From DQG towards DQG+T1+T2, one inequality at a time: triplet MgN⁺ at 3.6 Å, (4e, 7o)

The bond is stretched from 2.10 to 3.6 Å. H is the Coulomb Hamiltonian of 4 electrons in the 7 natural orbitals of a ³A₂ CASSCF/cc-pVDZ solution, with 7 inner orbitals (5 a₁, 1 b₁, 1 b₂) kept full. This finite model is defined by its integrals in double precision, and its lower bounds say nothing about the continuum.

Orbitals (C2v labels; main atomic weights; outer means beyond the valence shells):
1 (a₁): σ; Mg 3s 51%, N 2p 48%
2 (b₁), 3 (b₂): N 2pπ
4 (a₁): σ*; N 2p 51%, Mg 3s 47%
5 (b₁), 6 (b₂): outer N pπ
7 (a₁): outer N pσ

The determinant Φ with occupations |2110000⟩ and unpaired spins up lies at −253.5782 hartree. E is H's lowest triplet eigenvalue, in millihartree (mEh) from there, and −E will be called the correlation energy. Starting from the DQG lower bound, how much does each short violated inequality of type T1 or T2 buy?

Energy bounds are rounded outwards (lower ones down, upper ones up). The gaps and percentages that follow come from the printed numbers.

⟨H⟩ is linear in the one- and two-electron density matrices (the moments), so its minimum under conditions that every state obeys is a lower bound, here certified in interval arithmetic. The minimizing moments are called the optimum. With annihilators a, occupations n = a†a and their total N, ⟨B†B⟩ ≥ 0 for any linear combination B of monomials aa (D), a†a† (Q) or a†a (G). For aaa (T1) or a†aa (T2), the three-electron terms cancel in ⟨B†B + BB†⟩ ≥ 0. With S_z = S = 1, the sum rules are ⟨X(N↑ − 3)⟩ = ⟨X(N↓ − 1)⟩ = ⟨XS₊⟩ = 0 for X = 1 or a†a.

Full CI (56 ³A₂ functions) gives a state Ψ with the leading weights |2110000⟩ 0.411, |1111000⟩ 0.316, |0112000⟩ 0.268, |1010101⟩ 0.00095, |1100011⟩ 0.00095, |0011101⟩ 0.00077 and occupations 1.142, 0.997, 0.997, 0.855, 0.003, 0.003, 0.003. With such a weight, Φ may lie well above the Hartree–Fock determinant, which would make relative gaps look smaller. Ψ proves E ≤ −188.8082 and is numerically exact, so a lower bound's gap to that is its own slack. DQG gives E ≥ −189.339, a gap of 0.28% of the correlation energy, and DQG+T1+T2 gives E ≥ −188.8110 (0.0015%, in 6.6 s). Each step below finds a few monomials that expose a violation in the last optimum, imposes the condition on all their combinations (a small block of its matrix), and minimizes again. Progress is given as a share of the way from DQG to DQG+T1+T2. Moments are uncertified, and those of the DQG optimum include the occupations 1.144, 0.996, 0.996, 0.853, 0.004, 0.004, 0.004.

Step 1. The optimum violates T1 on orbitals 2, 3 [N 2pπ] and 5, 6 [outer N pπ]. Take B₁ = a₆↑a₅↑a₃↓ and B₂ = a₃↓a₃↑a₂↑ (braces are anticommutators).
rounded mean of | Ψ | DQG
{B₁†, B₁} = n₃↓n₅↑n₆↑ + (1−n₃↓)(1−n₅↑)(1−n₆↑) = 1 − n₃↓ − n₅↑ − n₆↑ + n₃↓n₅↑ + n₃↓n₆↑ + n₅↑n₆↑ | 0.9160 | 0.9161
{B₂†, B₂} = n₂↑n₃↑n₃↓ + (1−n₂↑)(1−n₃↑)(1−n₃↓) | 0.0018 | 0.0008
{B₁†, B₂} = [n₃↓ + (1−n₃↓)]a†₅↑a†₆↑a₃↑a₂↑ = a†₅↑a†₆↑a₃↑a₂↑ | 0.0339 | 0.0362
In the last column the cross term's size exceeds the Cauchy–Schwarz limit √(0.9161×0.0008) = 0.0271. For B = B₁ − 18B₂, ⟨B†B + BB†⟩ = 0.9161 + 324×0.0008 − 36×0.0362 = −0.1279, against 0.2788 in Ψ. Then E ≥ −189.338, up by 0.001, and 0.2% of the way.

Step 2. The optimum violates T1 on orbitals 2, 3 [N 2pπ] and 5, 6 [outer N pπ]. Take B₁ = a₆↑a₅↑a₂↓ and B₂ = a₃↑a₂↓a₂↑.
rounded mean of | Ψ | after step 1
{B₁†, B₁} = n₂↓n₅↑n₆↑ + (1−n₂↓)(1−n₅↑)(1−n₆↑) = 1 − n₂↓ − n₅↑ − n₆↑ + n₂↓n₅↑ + n₂↓n₆↑ + n₅↑n₆↑ | 0.9160 | 0.9159
{B₂†, B₂} = n₂↑n₂↓n₃↑ + (1−n₂↑)(1−n₂↓)(1−n₃↑) | 0.0018 | 0.0007
{B₁†, B₂} = −[n₂↓ + (1−n₂↓)]a†₅↑a†₆↑a₃↑a₂↑ = −a†₅↑a†₆↑a₃↑a₂↑ | −0.0339 | −0.0362
In the last column the cross term's size exceeds the Cauchy–Schwarz limit √(0.9159×0.0007) = 0.0253. For B = B₁ + 18B₂, ⟨B†B + BB†⟩ = 0.9159 + 324×0.0007 − 36×0.0362 = −0.1605, against 0.2788 in Ψ. Then E ≥ −189.337, up by 0.001, and 0.4% of the way.

Step 3. The optimum violates T1 on orbitals 1 [σ], 4 [σ*] and 7 [outer N pσ]. Take B₁ = a₇↑a₄↓a₄↑ and B₂ = a₇↑a₄↑a₁↓.
rounded mean of | Ψ | after step 2
{B₁†, B₁} = n₄↑n₄↓n₇↑ + (1−n₄↑)(1−n₄↓)(1−n₇↑) = 1 − n₄↑ − n₄↓ − n₇↑ + n₄↑n₄↓ + n₄↑n₇↑ + n₄↓n₇↑ | 0.41170 | 0.41301
{B₂†, B₂} = n₁↓n₄↑n₇↑ + (1−n₁↓)(1−n₄↑)(1−n₇↑) | 0.07527 | 0.07446
{B₁†, B₂} = −[n₄↑n₇↑ − (1−n₄↑)(1−n₇↑)]a†₄↓a₁↓ = (1 − n₄↑ − n₇↑)a†₄↓a₁↓ | −0.17571 | −0.17582
In the last column the cross term's size exceeds the Cauchy–Schwarz limit √(0.41301×0.07446) = 0.17536. For B = 3B₁ + 7B₂, ⟨B†B + BB†⟩ = 9×0.41301 + 49×0.07446 − 42×0.17582 = −0.01881, against 0.01371 in Ψ. Then E ≥ −189.336, up by 0.001, and 0.6% of the way.

Step 4. The optimum violates T2 on orbitals 1 [σ], 4 [σ*] and 7 [outer N pσ]. Take B₁ = a†₁↓a₇↑a₄↑ and B₂ = a†₄↓a₇↑a₄↑.
rounded mean of | Ψ | after step 3
{B₁†, B₁} = (1−n₁↓)n₄↑n₇↑ + n₁↓(1−n₄↑)(1−n₇↑) = n₁↓ − n₁↓n₄↑ − n₁↓n₇↑ + n₄↑n₇↑ | 0.41177 | 0.41276
{B₂†, B₂} = n₄↑(1−n₄↓)n₇↑ + (1−n₄↑)n₄↓(1−n₇↑) | 0.07534 | 0.07466
{B₁†, B₂} = −[n₄↑n₇↑ − (1−n₄↑)(1−n₇↑)]a†₄↓a₁↓ = (1 − n₄↑ − n₇↑)a†₄↓a₁↓ | −0.17571 | −0.17581
In the last column the cross term's size exceeds the Cauchy–Schwarz limit √(0.41276×0.07466) = 0.17555. For B = 3B₁ + 7B₂, ⟨B†B + BB†⟩ = 9×0.41276 + 49×0.07466 − 42×0.17581 = −0.01084, against 0.01777 in Ψ. Then E ≥ −189.336, with no visible gain.

Step 5. The optimum violates T1 on orbitals 1 [σ], 4 [σ*] and 7 [outer N pσ]. Take B₁ = a₇↑a₄↓a₄↑, B₂ = a₇↑a₁↓a₁↑ and B₃ = a₇↑a₄↑a₁↓.
rounded mean of | Ψ | after step 4
{B₁†, B₁} = n₄↑n₄↓n₇↑ + (1−n₄↑)(1−n₄↓)(1−n₇↑) = 1 − n₄↑ − n₄↓ − n₇↑ + n₄↑n₄↓ + n₄↑n₇↑ + n₄↓n₇↑ | 0.41170 | 0.41271
{B₂†, B₂} = n₁↑n₁↓n₇↑ + (1−n₁↑)(1−n₁↓)(1−n₇↑) | 0.26833 | 0.26733
{B₃†, B₃} = n₁↓n₄↑n₇↑ + (1−n₁↓)(1−n₄↑)(1−n₇↑) | 0.07527 | 0.07487
{B₁†, B₂} = [n₇↑ + (1−n₇↑)]a†₄↑a†₄↓a₁↓a₁↑ = a†₄↑a†₄↓a₁↓a₁↑ | −0.33219 | −0.33207
{B₁†, B₃} = −[n₄↑n₇↑ − (1−n₄↑)(1−n₇↑)]a†₄↓a₁↓ = (1 − n₄↑ − n₇↑)a†₄↓a₁↓ | −0.17571 | −0.17578
{B₂†, B₃} = −[n₁↓n₇↑ − (1−n₁↓)(1−n₇↑)]a†₁↑a₄↑ = (1 − n₁↓ − n₇↑)a†₁↑a₄↑ | 0.14164 | 0.14089
For B = 7B₁ + 5B₂ + 7B₃, the last column gives ⟨B†B + BB†⟩ = 49×0.41271 + 25×0.26733 + 49×0.07487 − 70×0.33207 − 98×0.17578 + 70×0.14089 = −0.03437, against 0.01170 in Ψ. Then E ≥ −189.333, up by 0.003, and 1.1% of the way.

Step 6. The optimum violates T2 on orbitals 1 [σ], 2 [N 2pπ], 5 [outer N pπ] and 7 [outer N pσ]. Take B₁ = a†₁↓a₅↑a₁↑, B₂ = a†₂↓a₅↑a₂↑ and B₃ = a†₁↓a₇↑a₂↑.
rounded mean of | Ψ | after step 5
{B₁†, B₁} = n₁↑(1−n₁↓)n₅↑ + (1−n₁↑)n₁↓(1−n₅↑) = n₁↓ − n₁↑n₁↓ + n₁↑n₅↑ − n₁↓n₅↑ | 0.08444 | 0.08424
{B₂†, B₂} = n₂↑(1−n₂↓)n₅↑ + (1−n₂↑)n₂↓(1−n₅↑) | 0.07915 | 0.07915
{B₃†, B₃} = (1−n₁↓)n₂↑n₇↑ + n₁↓(1−n₂↑)(1−n₇↑) | 0.00155 | 0.00146
{B₁†, B₂} = [n₅↑ + (1−n₅↑)]a†₁↑a†₂↓a₂↑a₁↓ = a†₁↑a†₂↓a₂↑a₁↓ | −0.08133 | −0.08148
{B₁†, B₃} = [(1−n₁↓) + n₁↓]a†₁↑a†₅↑a₇↑a₂↑ = a†₁↑a†₅↑a₇↑a₂↑ | −0.00104 | −0.00119
{B₂†, B₃} = −[n₂↑ + (1−n₂↑)]a†₁↓a†₅↑a₇↑a₂↓ = −a†₁↓a†₅↑a₇↑a₂↓ | 0.00013 | −0.00012
For B = B₁ + B₂ + B₃, the last column gives ⟨B†B + BB†⟩ = 0.08424 + 0.07915 + 0.00146 − 2×0.08148 − 2×0.00119 − 2×0.00012 = −0.00073, against 0.00066 in Ψ. Then E ≥ −189.332, up by 0.001, and 1.3% of the way.

Step 7. The optimum violates T2 on orbitals 1 [σ], 3 [N 2pπ] and 6 [outer N pπ]. For B = a†₁↓a₆↑a₃↑, {B†, B} = (1−n₁↓)n₃↑n₆↑ + n₁↓(1−n₃↑)(1−n₆↑) = n₁↓ − n₁↓n₃↑ − n₁↓n₆↑ + n₃↑n₆↑ has the rounded mean 0.0000 in Ψ, but −0.0005 in that optimum. Then E ≥ −189.331, up by 0.001, and 1.5% of the way.

Step 8. The optimum violates T1 on orbitals 2 [N 2pπ], 4 [σ*] and 5 [outer N pπ]. For B = a₅↑a₄↑a₂↑, {B†, B} = n₂↑n₄↑n₅↑ + (1−n₂↑)(1−n₄↑)(1−n₅↑) = 1 − n₂↑ − n₄↑ − n₅↑ + n₂↑n₄↑ + n₂↑n₅↑ + n₄↑n₅↑ has the mean 0.0001 in Ψ, but −0.0003 in that optimum. Then E ≥ −189.331, with no visible gain.

Some later steps, taken in the same way:
step | type | the block's lowest eigenvalue | E ≥ | of the way | gap over −E
10 | T1 | −0.00041 | −189.329 | 1.9% | 0.28%
15 | T2 | −0.00036 | −189.317 | 4.2% | 0.27%
20 | T2 | −0.00023 | −189.310 | 5.5% | 0.27%
30 | T1 | −0.00012 | −189.292 | 8.9% | 0.26%
40 | T2 | −0.000042 | −189.279 | 11% | 0.25%

At step 10, withdrawing the block of step 1, 2, 3, 4, 5, 6, 7 or 8 would cost 0.001, 0.001, under 0.001, under 0.001, 0.005, 0.002, 0.001 or under 0.001 mEh. After step 40, the whole matrices still have an eigenvalue of −0.00045 in T1 and −0.0015 in T2.